Completing the square for a sextic single well

(a) A particle on the line has H = −d²/dx² + V with V = x⁶/2 + x/2 (ħ²/2m = 1). E₀ is its lowest energy. Bound E₀ from below by factorizing H, and from above by a trial state.
(b) As in (a), with V = x⁶ + x/2.
(c) As in (a), with V = 4x⁶ + x/2.

Bounds are rounded outwards (lower ones down, upper ones up). Gaps, and the percentages by which bounds miss, come from the rounded numbers as printed.

(a) For real W(x), integrating ‖ψ′ + Wψ‖² by parts gives H = A†A + U, with A = d/dx + W and U = V + W′ − W². As A†A ≥ 0, E₀ ≥ inf U, and a number lies under U if the difference can be written with no negative term.

With W = ax, U = x⁶/2 − a²x² + x/2 + a, and inf U is largest near a = 0.695. For W = x,
  W′ = 1 and W² = x²
  U = x⁶/2 − x² + x/2 + 1
  U + 1/8 = x⁶/2 − x² + x/2 + 9/8 = (x + 1)²(x − 1)²(x²/2 + 1) + (1/2)(x + 1/2)² ≥ 0
so E₀ ≥ −1/8 > −0.13.

With W = bx³ + ax, U = (1/2 − b²)x⁶ − 2abx⁴ + (3b − a²)x² + x/2 + a, and inf U is largest near a = 0.749 and b = 0.506. For W = 9x³/20 + 3x/4,
  W′ = 27x²/20 + 3/4 and W² = 81x⁶/400 + 27x⁴/40 + 9x²/16
  U = 119x⁶/400 − 27x⁴/40 + 63x²/80 + x/2 + 3/4
  U − 31/50 = (x + 1)²[(119/400)(x² − x − 1/4)² + (11/160)(x + 9/110)² + 24973/352000] + (4/25)(x + 1/2)² ≥ 0
so E₀ ≥ 31/50 = 0.62.

Upper bound. The mean energy of any trial state is at least E₀. Take ψ = φ = e^(−3x²/4), so that ψ′/φ = −3x/2. Averaging over the normalized φ², x is Gaussian with mean 0 and variance 1/3, so ⟨x⟩ = 0, ⟨x²⟩ = 1/3 and ⟨x⁶⟩ = 5/9. Then
  kinetic = ⟨9x²/4⟩ = 3/4
  potential = ⟨x⁶/2 + x/2⟩ = 5/18
and E₀ ≤ 3/4 + 5/18 = 37/36 < 1.03.

So 0.62 ≤ E₀ ≤ 1.03, a gap of 34% of the zero-point energy (1.22). Numerically (uncertified) E₀ ≈ 0.929. On the same scale the lower bounds −0.13 and 0.62 miss it by 87% and 25%, and the upper by 8.3%. In the numerical state, and for the last W, ⟨A†A⟩ makes up 13% of E₀ − 31/50 and ⟨U − 31/50⟩ the other 87%.

(b) With W = ax, U = x⁶ − a²x² + x/2 + a, and inf U is largest near a = 0.847. For W = x,
  W′ = 1 and W² = x²
  U = x⁶ − x² + x/2 + 1
  U − 41/216 = x⁶ − x² + x/2 + 175/216 = (x + 5/6)²[x²(x − 5/6)² + (25/18)(x − 5/6)² + 7/1080] + (317/720)(x + 5/9)² ≥ 0
so E₀ ≥ 41/216 > 0.18.

With W = bx³ + ax, U = (1 − b²)x⁶ − 2abx⁴ + (3b − a²)x² + x/2 + a, and inf U is largest near a = 0.930 and b = 0.688. For W = 2x³/3 + 11x/12,
  W′ = 2x² + 11/12 and W² = 4x⁶/9 + 11x⁴/9 + 121x²/144
  U = 5x⁶/9 − 11x⁴/9 + 167x²/144 + x/2 + 11/12
  U − 5/6 = 5x⁶/9 − 11x⁴/9 + 167x²/144 + x/2 + 1/12 = (x + 1)²[(5/9)(x² − x − 1/6)² + (2/27)(x + 1/4)² + 1/1296] + (1/4)(x + 17/36)² + 35/5184 ≥ 0
so E₀ ≥ 5/6 > 0.83.

Upper bound. Take ψ = φ = e^(−x²), so that ψ′/φ = −2x. Averaging over the normalized φ², x is Gaussian with mean 0 and variance 1/4, so ⟨x⟩ = 0, ⟨x²⟩ = 1/4 and ⟨x⁶⟩ = 15/64. Then
  kinetic = ⟨4x²⟩ = 1
  potential = ⟨x⁶ + x/2⟩ = 15/64
and E₀ ≤ 1 + 15/64 = 79/64 < 1.24.

So 0.83 ≤ E₀ ≤ 1.24, a gap of 30% of the zero-point energy (1.37). Numerically (uncertified) E₀ ≈ 1.121. On the same scale the lower bounds 0.18 and 0.83 miss it by 69% and 21%, and the upper by 8.7%. In the numerical state, and for the last W, ⟨A†A⟩ makes up 11% of E₀ − 5/6 and ⟨U − 5/6⟩ the other 89%.

(c) With W = ax, U = 4x⁶ − a²x² + x/2 + a, and inf U is largest near a = 1.24. For W = x,
  W′ = 1 and W² = x²
  U = 4x⁶ − x² + x/2 + 1
  U − 51/100 = 4x⁶ − x² + x/2 + 49/100 = (x + 3/5)²[4x²(x − 3/5)² + (72/25)(x − 3/5)² + 349/2500] + (1039/2500)(x + 2/5)² ≥ 0
so E₀ ≥ 51/100 = 0.51.

With W = bx³ + ax, U = (4 − b²)x⁶ − 2abx⁴ + (3b − a²)x² + x/2 + a, and inf U is largest near a = 1.39 and b = 1.29. For W = 32x³/25 + 7x/5,
  W′ = 96x²/25 + 7/5 and W² = 1024x⁶/625 + 448x⁴/125 + 49x²/25
  U = 1476x⁶/625 − 448x⁴/125 + 47x²/25 + x/2 + 7/5
  U − 542/405 = (x + 5/6)²[(1476/625)(x² − 5x/6 − 1/8)² + (179/625)(x + 55/2148)² + 23181/447500] + 17x²/900 ≥ 0
so E₀ ≥ 542/405 > 1.33.

Upper bound. Take ψ = φ = e^(−5x²/4), so that ψ′/φ = −5x/2. Averaging over the normalized φ², x is Gaussian with mean 0 and variance 1/5, so ⟨x⟩ = 0, ⟨x²⟩ = 1/5 and ⟨x⁶⟩ = 3/25. Then
  kinetic = ⟨25x²/4⟩ = 5/4
  potential = ⟨4x⁶ + x/2⟩ = 12/25
and E₀ ≤ 5/4 + 12/25 = 173/100 = 1.73.

So 1.33 ≤ E₀ ≤ 1.73, a gap of 22% of the zero-point energy (1.80). Numerically (uncertified) E₀ ≈ 1.607. On the same scale the lower bounds 0.51 and 1.33 miss it by 61% and 15%, and the upper by 6.8%. In the numerical state, and for the last W, ⟨A†A⟩ makes up 7% of E₀ − 542/405 and ⟨U − 542/405⟩ the other 93%.